Searching for the best lower bound from a fixed number of operators: one N–O σ bond and two lone pairs of the molecule C=NON

The molecule CH₄N₂O (SMILES C=NON, with its heavy atoms numbered from the left). Bond lengths in Å: N2–O 1.33. We keep 6 electrons in 4 localized RHF/cc-pVDZ orbitals, and freeze the other 26. Filled in the mean field: 1 = σ(N2–O), 2 = sp(O), 3 = p(O). Empty: 4 = σ*(N2–O).

Let a_p and b_p remove an up and a down electron from orbital p, and E_pq = a_p†a_q + b_p†b_q. Then H = Σ h_pq E_pq + ½ Σ (pq|rs) (E_pq E_rs − δ_qr E_ps) is defined by these rounded integrals, with h_pq = h_qp and (pq|rs) = (qp|rs) = (rs|pq). Any others are set to zero. That can drop small repulsion integrals, apart from their mean field, which we add to h. With that and the rounding, this H is only a model of the active space. Energies are in millihartree.
h11 = −4233, h22 = −4258, h33 = −3873, h44 = −2921, h12 = −343, h14 = 661, h24 = 69
(11|11) = 849, (11|22) = 573, (11|33) = 634, (11|44) = 753, (22|22) = 919, (22|33) = 725, (22|44) = 556, (33|33) = 762, (33|44) = 580, (44|44) = 745
(12|12) = 27, (13|13) = 53, (14|14) = 202, (23|23) = 105, (24|24) = 43, (34|34) = 28
(11|12) = 37, (11|14) = −56, (11|24) = −62, (22|12) = 13, (22|14) = −168, (22|24) = 28, (33|12) = 32, (33|14) = −164, (33|24) = −10, (44|12) = 21, (44|24) = −50
(12|14) = −24, (12|24) = −27, (13|23) = 41, (13|34) = −31, (14|24) = −11, (23|34) = −23

E₀ is the lowest energy of this finite-basis H for 6 electrons with total spin 0. ⟨H⟩ is linear in the moments γ_pq = ⟨E_pq⟩ and Γ(pq|rs) = ⟨E_pq E_rs⟩ − δ_qr γ_ps, the spin-free one- and two-electron reduced density matrices (RDMs). As H is real, we can take the state to be real, with γ_pq = γ_qp and Γ(pq|rs) = Γ(rs|pq) = Γ(qp|sr). Minimizing ⟨H⟩ over all values of the moments that meet a chosen set of necessary conditions is a semidefinite program, and gives a lower bound (the variational 2-RDM method, or bootstrap).

Our operators are the excitations E_pq, the triplet excitations M_pq = √6 b_p†a_q, the singlet pairs S_pq = b_q a_p + b_p a_q, the triplet pairs T_pq = √6 a_q a_p, the hole pairs S† and T†, and c_p = √2 a_p and c†. The square roots only clear fractions. Averaging a state over all directions of its spin leaves γ and Γ unchanged, so we always do so, for trial states too. Then γ and Γ determine the averages of our operators' products. Normal ordering gives
⟨M_pq†M_rs⟩ = 3δ_pr γ_qs − Γ(qp|rs) − 2Γ(qs|rp)
⟨S_pq†S_rs⟩ = Γ(pr|qs) + Γ(ps|qr)
For holes, add 2δ_pq w_rs + 2δ_rs w_pq − δ_ps w_rq − δ_rq w_ps to each Γ(pq|rs), where w = δ − γ.

The N-representability conditions that we impose are:
- Sum rules, two for the number of electrons and one for the total spin: R = Σ γ_pp − 6, R_pq = Σ_r Γ(pq|rr) − 5γ_pq and V_pq = Σ_r Γ(pr|rq) + γ_pq are zero.
- Box bounds: 0 ≤ γ_pp ≤ 2, 0 ≤ Γ(pp|qq) ≤ 4, and any other γ is within ±1 and Γ within ±2.
- ⟨A†A⟩ ≥ 0 for each single operator A above.
- The square O†O has ⟨O†O⟩ ≥ 0 for every real combination O of the operators in a chosen basis, so that their moment matrix ⟨A†B⟩ is positive semidefinite. It has a block for each type of operator, and the constant 1 counts as type E. Complete blocks give the P (S, T), Q (S†, T†) and G (E, M) conditions. With only two holes, Q alone would already be exact.

This H is small enough to diagonalize, so we do that first. To make a trial state, we take the main kets of the exact lowest state, and optimize and round their amplitudes. This trial state, which we don't normalize, gives an upper bound. In its kets, pq creates the singlet pair a_p†b_q† + a_q†b_p†, and pp creates a_p†b_p†.
ψ = 200|11 22 33⟩ − 19|22 33 44⟩ − 4|11 33 44⟩ − 4|12 33 44⟩ − 3|11 22 44⟩ + |14 22 33⟩
Its energy is U ≈ −14860.390, and its correlation energy, counted from its first ket, is 20. The orbitals hold 1.98, 2.00, 2.00 and 0.02 electrons. By the gap we mean U minus the lower bound, and by a gain or loss a rise or fall of the lower bound. We also solve with complete blocks beforehand, and use that bound and E₀ to judge our progress and decide when to stop.

We start with the operators that act on a single orbital:
Complete blocks: c, c†
Block E: 1, E11, E22, E33, E44
Block M: M11, M22, M33, M44
Block S: S11, S22, S33, S44
Block S†: S11†, S22†, S33†, S44†
The bound is then −17696.

We may add 14 operators, and want the smallest gap. We first choose them greedily. At each step we look for single operators or small groups that would rule out the current minimizer, and shortlist them, mainly by cheap estimates that use ψ. We try each candidate by solving again, and keep the one that raises the bound most per operator. Those that we show or work through are picked afterwards: the winner, and a sample that favours large gains and violations. Choices are made before rounding, and ties or very near ties are broken arbitrarily. Gains, losses and computed bounds follow from the rounded gaps, so a very small gain or loss shows as zero. Moments, matrix entries, weights and other diagnostics are each rounded from unrounded values, so they can disagree in the last digits, or show as zero when small. Numbers are computed in floating point unless they are called proved. Proved bounds are rounded outwards, and the windows between them come from the printed numbers, as do percentages. By the minimizer we mean the optimal moments, taken near their analytic centre if they aren't unique.

In tables, O combines the new operators, and perhaps some already in the basis, so that its square has a negative average at the minimizer.

Steps 1 to 6, showing only what we keep:
step | gap | add | O | ⟨O†O⟩ | in ψ | gain
1 | 2836 | S14 | S14 + S44 | −8.0 | 0.04 | 1429
2 | 1407 | S24 | S24 − S44 | −7.8 | 0.06 | 536
3 | 871 | S12† | S12† + S33† | −8.0 | <0.01 | 305
4 | 566 | E24 | E24 − 0.7 E11 + 0.7 E33 | −5.5 | 0.02 | 234
5 | 332 | E14 | E14 − E24 | −3.7 | 0.03 | 275
6 | 56.9 | S24† | S12† + S24† | −3.8 | <0.01 | 35.8

The dual solution is a certificate: it writes ⟨H⟩ as the bound plus nonnegative terms, such as weighted squares. A term's slack is its value in ψ, so the slacks add up to the gap and show where the bound, or ψ, falls short. In a tight certificate, an operator's square can therefore have a large weight only if the operator nearly annihilates ψ. A certificate's split into squares isn't unique, so squares that we quote in different places can come from different splits.

Step 7. The gap is 21.08. We try 22 candidates, and show 9.
(a) The minimizer has Γ(12|41) = 2 (0.00 in ψ; coefficient −48 in ⟨H⟩, counting every term with this moment), Γ(11|22) = 3.90, Γ(11|24) = 0.01, Γ(11|44) = 0.04, Γ(12|21) = −1.95 and Γ(14|41) = −0.02. For O = S14 − 0.6 S12,
⟨O†O⟩ = [Γ(11|44) + Γ(14|41)] + 0.36[Γ(11|22) + Γ(12|21)] − 1.2[Γ(11|24) + Γ(12|41)] = 0.02 + 0.70 − 2.41 = −1.69, against 0.72 in ψ.
Adding S12 gains 4.02.
(b) The minimizer has Γ(12|41) = 2 (0.00 in ψ; coefficient −48 in ⟨H⟩). For A = S12† and B = S14†,
⟨A†A⟩ = 2 − γ11 − γ22 + Γ(11|22) + Γ(12|21) = 0.00
⟨A†B⟩ = −γ24 + Γ(11|24) + Γ(12|41) = 2.01, ⟨B†B⟩ = 2 − γ11 − γ44 + Γ(11|44) + Γ(14|41) = 0
So O = A − B has ⟨O†O⟩ = −4.0, against less than 0.01 in ψ.
Adding S14† gains 17.32.
(c) The minimizer has γ11 = 1.97, γ22 = 1.98, Γ(11|11) = 1.97, Γ(22|44) = 0.07 and Γ(24|42) = −0.04. For O = M11 + 0.5 M42,
⟨O†O⟩ = [3γ11 − 3Γ(11|11)] + 0.25[3γ22 − 2Γ(22|44) − Γ(24|42)] − [Γ(11|24) + 2Γ(12|41)] = 0.00 + 1.46 − 4.01 = −2.55, against 1.5 in ψ.
Adding M42 gains 3.99.
Gains from other candidates: E12 → 7.50; E32 and E34 → 3.98; M24 → 4.16; T12 and T14 → 2.75; T12† and T14† → 3.96; T23† and T34† → 3.96.
We keep S14†, which puts a singlet pair into σ(N2–O) and σ*(N2–O). Since S14† puts an electron into the nearly full σ(N2–O), it nearly annihilates ψ, and its square averages to only 0.0001 there. The new certificate has S14† in the square of S14† + 0.11 S11† − 0.03 S22† − 0.03 S33† + …, with weight 501.

Step 8. The gap is 3.76. We try 22 candidates, and show 9.
Slack in each block or other part of the certificate, leaving out any that rounds to zero: E 1.05, S 1.21, S† 0.33, c† 1.17.
Terms with most slack, taking at most one from each block: the square of S44 + 0.54 S14 + 0.1 S11 + 0.07 S24 + … with weight 160 has 1.2; the square of c2† + 0.51 c1† + … with weight 666 has 1.2.
The minimizer has Γ(13|32) = −0.041 (0.00 in ψ; coefficient 82 in ⟨H⟩), γ22 = 1.994, γ33 = 1.999, Γ(11|22) = 3.944, Γ(12|21) = −1.97, Γ(12|33) = 0.036 and Γ(33|33) = 1.999. For O = M33 − 0.5 M12,
⟨O†O⟩ = [3γ33 − 3Γ(33|33)] + 0.25[3γ22 − 2Γ(11|22) − Γ(12|21)] + [Γ(12|33) + 2Γ(13|32)] = 0.000 + 0.016 − 0.046 = −0.030, against 0.013 in ψ.
Adding M12 gains 2.84.
Other candidates:
add | O | ⟨O†O⟩ | in ψ | gain
E21 | E21 − 0.66 E33 + 0.65 E11 + 0.4 E44 | −0.022 | 0.0027 | 0.71
E31, E32, E34 | E31 + E32 − 0.6 E34 | −0.081 | 0.0011 | 2.80
E41 | E14 − 0.8 E24 + 0.1 E41 | −0.015 | 0.0029 | 1.00
M21 | M33 − 0.8 M21 | −0.062 | 0.0015 | 2.90
S13†, S23† | S13† + S23† | −0.033 | 0 | 1.73
T13†, T23† | T13† − T23† | −0.085 | 0 | 1.77
T14†, T24† | T14† + T24† | −0.085 | 0 | 1.77
T23†, T34† | T23† − T34† | −0.027 | 0 | 0.59
We keep M21, which moves an electron from σ(N2–O) to sp(O) and flips its spin. Since M21 puts an electron into the nearly full sp(O), it nearly annihilates ψ, and its square averages to only 0.0024 there. The new certificate has M21 in the square of M44 + 0.89 M11 + 0.83 M21 + 0.05 M22, with weight 111.

Step 9. The gap is 0.864. We try 22 candidates, and show 6.
Terms with most slack: the square of S14 + 0.89 S44 + 0.08 S11 + 0.06 S24 + … with weight 105 has 0.57; the square of E24 − 0.3 E11 + 0.3 E14 + 0.92 + … with weight 168 has 0.20.
The minimizer has Γ(23|34) = 0.012 (0.000 in ψ; coefficient −46 in ⟨H⟩). For A = M33 and B = M24,
⟨A†A⟩ = 3γ33 − 3Γ(33|33) = 0
⟨A†B⟩ = −2Γ(23|34) − Γ(24|33) = −0.017, ⟨B†B⟩ = 3γ44 − 2Γ(22|44) − Γ(24|42) = 0.007
So O = A + 0.8B has ⟨O†O⟩ = −0.023, against 0.0030 in ψ.
Adding M24 gains 0.467.
Other candidates:
add | O | ⟨O†O⟩ | in ψ | gain
E21 | E24 − 0.8 E21 + 0.3 E14 + 0.3 E44 | −0.00091 | 0.0014 | 0.006
E32, E34 | E32 − E34 | −0.017 | 0.0009 | 0.415
E41 | E24 + 0.9 E14 + 0.1 E44 + 0.06 E41 | −0.00062 | 0.00053 | 0.021
S12 | S44 + 0.4 S24 + 0.1 S11 − 0.05 S12 + 0.03 S22 | −0.0021 | 0.0047 | 0.608
T12†, T14† | T12† − T14† | −0.019 | 0 | 0.400
We keep S12, which takes a singlet pair from σ(N2–O) and sp(O). The new certificate has S12 in the square of S44 + 0.28 S14 + 0.09 S11 − 0.04 S12 + …, with weight 331, and its cross terms with S12 supply −7.3 of the coefficient −48 of Γ(12|41) in ⟨H⟩.

With 9 operators added, the bound is −14860.646 and the gap is 0.256. We stop here, because the gap is already small enough. From now on we allow only 9 operators, instead of 14.

Later choices can make earlier ones redundant, so we next try swaps. We take out each of the added operators in turn, try up to 20 likely others in its place, and list the best of them. For up to seven rounds we make the best swap, unless it gains very little. After the first round, a table may show only the best swap and a random sample of the others.

Swap 1. The gap is 0.256.
Slack by part: E 0.079, M 0.004, S 0.156, S† 0.017.
Terms with most slack: the square of S44 + 0.28 S14 + 0.09 S11 + 0.05 S24 + … with weight 331 has 0.16; the square of E24 − 0.65 E11 − 0.59 E44 + 2.22 + … with weight 79 has 0.08.
take out | gap without it | put in | gap then
E14 | 32.2 | M24 | 0.114
E24 | 204.1 | M24 | 0.114
M21 | 3.68 | M12 | 0.432
S12 | 0.864 | M24 | 0.397
S14 | 5.39 | E41 | 0.867
S24 | 0.513 | M24 | 0.152
S12† | 117.7 | M12 | 116.1
S14† | 12.20 | E41 | 8.30
S24† | 11.68 | E21 | 7.02
Without E14, the minimizer has Γ(14|22) = 2 (0.02 in ψ; coefficient −336 in ⟨H⟩), γ11 = 1.98, γ14 = 0.00, γ44 = 0.02, Γ(11|22) = 3.96, Γ(12|21) = −1.98, Γ(12|24) = −2.00, Γ(22|44) = 0.04 and Γ(24|42) = −0.02. For O = M21 + M24,
⟨O†O⟩ = [3γ11 − 2Γ(11|22) − Γ(12|21)] + [3γ44 − 2Γ(22|44) − Γ(24|42)] + 2[3γ14 − Γ(12|24) − 2Γ(14|22)] = 0.00 + 0.00 − 4.00 = −4.00, against 0.01 in ψ.
We swap E14 for M24.

Swap 2. The gap is 0.114.
Slack by part: M 0.045, S 0.062, S† 0.007.
take out | gap without it | put in | gap then
E24 | 0.114 | M42 | 0.097
M24 | 32.2 | E14 | 0.256
S12 | 0.439 | M14 | 0.337
S14 | 207.0 | M14 | 1.074
S24 | 0.177 | M42 | 0.125
S14† | 122.0 | M14 | 8.64
Without E24, the minimizer has γ24 = 0.004 (0.000 in ψ; coefficient 138 in ⟨H⟩) and Γ(12|41) = −0.005 (0.000 in ψ; coefficient −48 in ⟨H⟩). For A = M11, B = M22, C = M24 and D = M42,
⟨A†A⟩ = 3γ11 − 3Γ(11|11) = 0.00230
⟨A†B⟩ = −Γ(11|22) − 2Γ(12|21) = −0.00208, ⟨B†B⟩ = 3γ22 − 3Γ(22|22) = 0.00218
⟨A†C⟩ = −Γ(11|24) − 2Γ(12|41) = 0.00142, ⟨B†C⟩ = 3γ24 − 3Γ(22|24) = −0.00022, ⟨C†C⟩ = 3γ44 − 2Γ(22|44) − Γ(24|42) = 0.0048
⟨A†D⟩ = −Γ(11|24) − 2Γ(12|41) = 0.001, ⟨B†D⟩ = −3Γ(22|24) = −0.011, ⟨C†D⟩ = −3Γ(24|24) = 0.125, ⟨D†D⟩ = 3γ22 − 2Γ(22|44) − Γ(24|42) = 5.94
So O = A + 0.9B − 0.6C + 0.01D has ⟨O†O⟩ = −0.00050, against 0.00034 in ψ.
We swap E24 for M42.

Swap 3. The gap is 0.097.
Terms with most slack: the square of S44 + 0.4 S14 + 0.09 S11 − 0.09 S24 + … with weight 222 has 0.060; the square of M22 − 0.62 M21 + 0.36 M11 − 0.29 M24 + … with weight 143 has 0.025.
take out | gap without it | put in | gap then
M21 | 196.5 | M14 | 5.01
M24 | 64.9 | M41 | 25.43
M42 | 0.114 | M14 | 0.098
S12 | 0.347 | M14 | 0.275
S14 | 211.9 | M14 | 1.014
S24 | 0.125 | M14 | 0.099
S12† | 156.8 | E24 | 118.1
S14† | 206.3 | M14 | 84.3
S24† | 8.13 | M14 | 7.23
These swaps would gain very little, if anything, so we stop.

A greedy search favours the blocks that it has already opened. So for each block that lacks more than 4 operators at the start, we also try filling it first, and using the others only once it stops gaining. In both stages we undo any last steps that gain little per operator. These are the operators picked, with the gap after each:
Block E first: E14 → 1522; E24 → 899; E21 → 558; E42 → 413; E23, E31 and E34 → 153.7; E13 → 13.84; E41 → 4.28.
Block M first: M14 → 1525; M12 → 1134; M24 → 555; M41 → 423; M13, M23, M31 and M34 → 18.82; M21 → 1.143.
Block S first: S14 → 1407; S24 → 871; S12 → 666; S13 and S34 → 578; E24 → 372; E21 → 193.5; S12† → 87.9; S14† → 15.94.
Block S† first: S14† → 1494; S24† → 906; S12† → 584; S13† and S34† → 400; M24 → 196.6; M21 → 0.087; M42 → 0.044.
Block T first: we find no operator or small group in it that is worth adding.
Block T† first: we find no operator or small group in it that is worth adding.
We also try a beam search, with a tighter shortlist. It extends each basis by only its most promising candidates, and keeps the best four such bases of each size, counting those with equal gaps as one. It picks these, with the gap after each: E14 and E24 → 899; S12† → 498; S14† → 259.6; S24† → 12.45; S14 → 3.96; M21 → 0.893; S12 → 0.513; M24 → 0.152.

We can also work downwards, by completing blocks and then repeatedly dropping the new operators that the certificate needs least, until few enough are left:
blocks completed | new operators | gap with them all | left after pruning | gap
M | 12 | 0.090 | M12, M13, M14, M21, M24, M32, M41, M42, M43 | 127.1
all | 48 | 0.044 | M14, M21, M24, M41, M42, S12†, S14†, S23†, S24† | 0.044
We also try completing block E, but even that doesn't beat the greedy choice, so we don't prune it.

The best choice that we kept is M14, M21, M24, M41, M42, S12†, S14†, S23† and S24†, with a gap of 0.044 against the greedy 0.256. It has 4 operators in common with the greedy choice.

Completing every block, which gives all of P, Q and G, would leave a gap of 0.044. Adding the T1 and T2 conditions as well, ⟨O†O + OO†⟩ ≥ 0 for every cubic O, would leave 0.044.

For a proof in whole numbers, we take the conditions that we chose, and leave out operators or split blocks wherever that loses little. We then search for whole numbers near their sum-of-squares certificate for 400⟨H⟩, by lattice reduction and simulated annealing, having found nothing good enough for 20⟨H⟩, 40⟨H⟩ or 100⟨H⟩. Each Gram matrix Z below is given by its lower triangle. It is positive semidefinite, since in Gaussian elimination every pivot is positive, and so Σ Z_AB ⟨A†B⟩ ≥ 0.

M11: 186500
M22: 115594 133184
M44: 114842 98027 83582
M21: 51538 −32958 3394 82724
M14: −60128 −18441 −31325 −36924 51502
M24: −16467 −1726 −375 −13324 −12871 49142
M41: 5458 1917 3065 3100 −5050 2128 512
M42: −833 −458 −649 −304 1200 −1202 −135 46
Pivots: 186500, 61538, 1153, 32, 12732, 11027, 0.01, 0.008

S14†: 200414
S33†: −6200 153268
S11†: −54205 5300 150182
S12†: −31900 8200 70107 133332
S22†: −5856 10500 2700 −61437 48608
S24†: −27018 −4600 −60186 −44772 8924 45928
S44†: −3390 2800 12625 2792 2497 −4936 1208
Pivots: 200414, 153076, 135436, 100162, 7795, 4343, 0.005

Sum rules: −628558 R + 228052 R11 + 25600 R12 − 131200 R14 + 264452 R22 − 8000 R24 + 25548 R33 + 206446 R44 + 200884 V11 + 32800 V12 − 24800 V14 + 221684 V22 − 18400 V24 − 179684 V33 + 190884 V44
Subtract the averages of all these from 400⟨H⟩. For example, these coefficients of 400⟨H⟩ split as follows:
γ14: 528800 = −422322 (M) + 319924 (S†) + 631200 (sum rules) − 2 (remainder)
Γ(12|21): 10800 = −545100 (M) + 133332 (S†) + 422568 (sum rules)
Γ(13|31): 21200 = 21200 (sum rules)
Γ(14|14): 80800 = 30300 (M) + 50500 (S†)
Γ(14|22): −134400 = 86344 (M) − 89544 (S†) − 131200 (sum rules)
Γ(14|33): −131200 = −131200 (sum rules)
Γ(23|32): 42000 = 42000 (sum rules)
The remainder is −5943760 + 2γ12 − 2γ14 − 64γ22 + 2γ24 − 146γ33 + 4Γ(22|44) + 6Γ(33|44), which by the box bounds is at least −5944186.
So E₀ ≥ −5944186/400. The computed bound was −14860.434, so this shorter proof gives up 0.031.

With the trial state, we have proved −14860.465 ≤ E₀ ≤ −14860.390, a window of 0.075, or 0.38% of ψ's correlation energy. Our earlier diagonalization gave E₀ ≈ −14860.434, so the lower bound is off by 0.031 and the upper by 0.044.